Casimir inequalities for the spin-(½, ½, 1) Heisenberg period-three chain

Each cell n ∈ ℤ has spins aₙ, bₙ and cₙ of lengths ½, ½ and 1 (ħ = 1), and

H = Σₙ [2 aₙ·bₙ + 3 bₙ·cₙ + cₙ·aₙ₊₁].

Bound the ground-state energy per cell, e, in exact rationals by adding angular momenta.

Bounds and percentage ranges are rounded outwards (lower ends down, upper ends up). The gap and percentages come from the printed bounds.

Averaged over n, let x = ⟨aₙ·bₙ⟩, y = ⟨bₙ·cₙ⟩ and z = ⟨cₙ·aₙ₊₁⟩, so that e = 2x + 3y + z. A block here is two groups of spins, with one coupling inside each and one between them. The pairs in a group of total length A add up to [A(A + 1) − Σs(s + 1)]/2, and groups of lengths A ≥ B have a scalar product in [−B(A + 1), AB]. A block's lowest level is a linear inequality on the means, and a linear program combines these.

Single bonds give x ≥ −3/4, y ≥ −1 and z ≥ −1, so e ≥ −3/2 − 3 − 1 = −11/2 = −5.5.

Blocks of three spins:
- b₁·(a₁ + c₁) ≥ −½×(3/2 + 1), so x + y ≥ −5/4 (the last optimum had −7/4).
Then e = 2(x + y) + y + z ≥ −5/2 − 1 − 1 = −9/2 = −4.5. An optimal point is x = −1/4, y = −1, z = −1. Such blocks of four, five or six gain nothing in x, y and z alone.

All two-group blocks of up to six among seven consecutive spins (ordered a₁, b₁, c₁, a₂, …), with 18 unknowns, stay at −9/2.

From above, take products of blocks in which two groups at full length are coupled to their least total spin. The projection theorem gives the moments, and a bond between blocks has their product. Periods of 1, 2 and 3 cells were searched.
- Single spins, repeated every two cells: point a₁, c₁, b₂ up and b₁, a₂, c₂ down. Then x = −1/4, y = −1/2 and z = −1/2, so e ≤ −5/2 = −2.5.
- Pairs, repeated every two cells: couple c₁ with b₁ to total spin ½, pointing up, so that ⟨b₁·c₁⟩ = −1, ⟨cᶻ₁⟩ = 2/3 and ⟨bᶻ₁⟩ = −1/6; likewise c₂ with b₂, pointing down; point a₁ up and a₂ down. Then x = −1/12, y = −1 and z = −1/3, so e ≤ −7/2 = −3.5.
- Up to five spins, repeated every cell: couple b₁ + a₂ (spin 1) with c₁ to a singlet, so that, for example, ⟨b₁·c₁⟩ = −1. Then x = 0, y = −1 and z = −1, so e ≤ −4.

Numerically, weighted clusters of 11 spins certify e ≥ −4.1913 (0.4 s for the best cluster tried), and a matrix-product state of bond dimension 32 certifies e ≤ −4.1890 (0.7 s). The gap between the rational bounds −9/2 and −4 is 0.500, about 12% of |e| ≈ 4.1890. By the numerical bounds, the rational lower bound's own error is 61 to 63% of that gap.

The matrix-product state has x = −0.2016, y = −0.9536 and z = −0.9252 (uncertified). Its excess over −9/2 is the sum of each inequality's slack times its multiplier:

inequality | slack | multiplier | product
x + y ≥ −5/4 | 0.0948 | 2 | 0.1896
y ≥ −1 | 0.0464 | 1 | 0.0464
z ≥ −1 | 0.0748 | 1 | 0.0748

These products, from the rounded means, add up to 0.3108.